Ground-state phase diagram of the Ising model on the checkerboard lattice

The infinite checkerboard lattice consists of the integer points (x, y) with x + y odd, with metric R² = x² + y². Only symmetries that also keep the grid of points with x and y both even count. Each site has a spin σ = ±1, and H = Σ J σᵢσⱼ − Σ h σᵢ, counting each pair once, with couplings labelled by symmetry class.

class | R² | example | pairs per site
1 | 2 | (1,0) to (0,1) | 2
2 | 4 | (−1,0) to (1,0) | 1
5 | 16 | (−3,0) to (1,0) | 1

Bound the ground-state energy per site, E₀, for all real J₁, J₂, J₅ and h.

With spatial averages M = ⟨σ⟩ and C = ⟨σᵢσⱼ⟩, the energy per site is E = −hM + 2J₁C₁ + J₂C₂ + J₅C₅. An inequality that holds in every state of a small cluster can be averaged over all the cluster's symmetry images. That makes it a linear constraint on these moments in any configuration, periodic or not. Below, a, b, c, … are the values on a cluster's sites, in order, and brackets give the classes of their pairs. A star marks the image under reversal of all spins.

On the pair a (−3,0), b (1,0) [in class 5], L₁ = ⟨(1−a)(1−b)⟩ = 1 − 2M + C₅ ≥ 0.
On (−1,0), (1,0) [in class 2], L₂ = ⟨(1−a)(1−b)⟩ = 1 − 2M + C₂ ≥ 0.
On (1,0), (0,1) [in class 1], L₃ = ⟨(1−a)(1−b)⟩ = 1 − 2M + C₁ ≥ 0.
On the right triangle a (−1,0), b (1,0), c (0,1) [ac, bc in class 1; ab in 2], ⟨(a+b−c)²⟩ = 3 − 4C₁ + 2C₂ ≥ 1, as the sum is odd, so L₄ = 1 − 2C₁ + C₂ ≥ 0.
On (−1,0), (1,0), (3,0) [ab, bc in 2; ac in 5], (a−b+c)² ≥ 1 gives L₅ = 1 − 2C₂ + C₅ ≥ 0.
On the sites of L₅, (a+b+c)² ≥ 1 gives L₆ = 1 + 2C₂ + C₅ ≥ 0.
On the square a (0,−1), b (−1,0), c (1,0), d (0,1) [ab, ac, bd, cd in 1; ad, bc in 2], ⟨(a+b+c+d−1)²⟩ = 5 − 8M + 8C₁ + 4C₂ ≥ 1, so L₇ = 1 − 2M + 2C₁ + C₂ ≥ 0.

These and their starred images, with the obvious 1 − C₅ ≥ 0, enclose a polytope with 16 vertices, listed here up to reversal. As E is linear, its least value at a vertex bounds E₀ from below.

vertex | k with Lₖ = 0 | M | C₁ | C₂ | C₅ | E
I | 1, 2, 3, 4, 5 | 1 | 1 | 1 | 1 | 2J₁ + J₂ + J₅ − h
II | 3, 3*, 5, 7, 7* | 0 | −1 | 1 | 1 | J₂ + J₅ − 2J₁
III | 2, 3, 7 | 1/2 | 0 | 0 | 1 | (2J₅ − h)/2
IV | 2, 2*, 4, 6, 7, 7* | 0 | 0 | −1 | 1 | J₅ − J₂
V | 1, 2, 4, 6 | 1/3 | 1/3 | −1/3 | −1/3 | (2J₁ − J₂ − J₅ − h)/3
VI | 1, 2, 6, 7 | 1/3 | 0 | −1/3 | −1/3 | (−J₂ − J₅ − h)/3
VII | 1, 2, 3, 7 | 1/2 | 0 | 0 | 0 | −h/2
VIII | 1, 1*, 4, 5, 6 | 0 | 1/2 | 0 | −1 | J₁ − J₅
IX | 1, 1*, 5, 6, 7, 7* | 0 | −1/2 | 0 | −1 | −J₁ − J₅
X | 1, 3, 5, 7 | 1/3 | −1/3 | 1/3 | −1/3 | (J₂ − 2J₁ − J₅ − h)/3

Periodic structures realize these:
I: σ = +1 everywhere.
II: σ = −1 only where x ≡ 0 mod 2 (2-site cell).
III: σ = −1 only at (1,0), with periods (2,2), (2,−2) (4-site √2×√2 cell).
IV: σ = −1 only where x + y ≡ 1 mod 4 (4-site √2×√2 cell).
V: σ = −1 only where x − y ≡ 0 mod 3 (6-site cell).
VI: σ = −1 only where 2x + y ≡ 0, 1 mod 6 (6-site cell).
VII: σ = −1 only where 3x + y ≡ 1 mod 8 (8-site cell).
VIII: σ = −1 only where x − y ≡ 1, 3 mod 8 (8-site cell).
IX: σ = −1 only where 3x + y ≡ 1, 3 mod 8 (8-site cell).
X: σ = −1 only where 5x + y ≡ 1, 3 mod 12 (12-site cell).

As all 16 are realized, the bound is always exact. A realized vertex is a ground state wherever no adjacent vertex (in brackets) is lower, for example:
VIII: J₁ + J₂ + 2J₅ ≥ h (I), J₁ + J₂ + 2J₅ + h ≥ 0 (I*), 2J₅ ≥ J₁ + J₂ + h (V), 2J₅ + h ≥ J₁ + J₂ (V*), J₁ ≤ 0 (IX).
IX: J₂ + 2J₅ ≥ J₁ (II), J₁ + 2J₅ ≥ J₂ (IV), 3J₁ + 2J₅ ≥ J₂ + h (VI), 3J₁ + 2J₅ + h ≥ J₂ (VI*), J₁ ≥ 0 (VIII), J₁ + J₂ + 2J₅ ≥ h (X), J₁ + J₂ + 2J₅ + h ≥ 0 (X*).
X: 4J₁ + J₂ + 2J₅ ≥ h (I), 2J₂ + 4J₅ + h ≥ 4J₁ (II), 4J₁ + 2J₅ ≥ 2J₂ + h (VII), h ≥ J₁ + J₂ + 2J₅ (IX).

The last table starts from the box in which each moment has its own range, and admits the Lₖ by cluster size. It counts the region's vertices and those that a structure realizes. The searches whose results were kept took under 0.01 s, with candidate clusters and inequalities already listed.

inequalities | vertices | realized | relative volume
none | 16 | 2 | 11.0
up to 2 sites | 9 | 3 | 2.75
up to 3 sites | 11 | 7 | 1.27
up to 4 sites | 16 | 16 | 1.00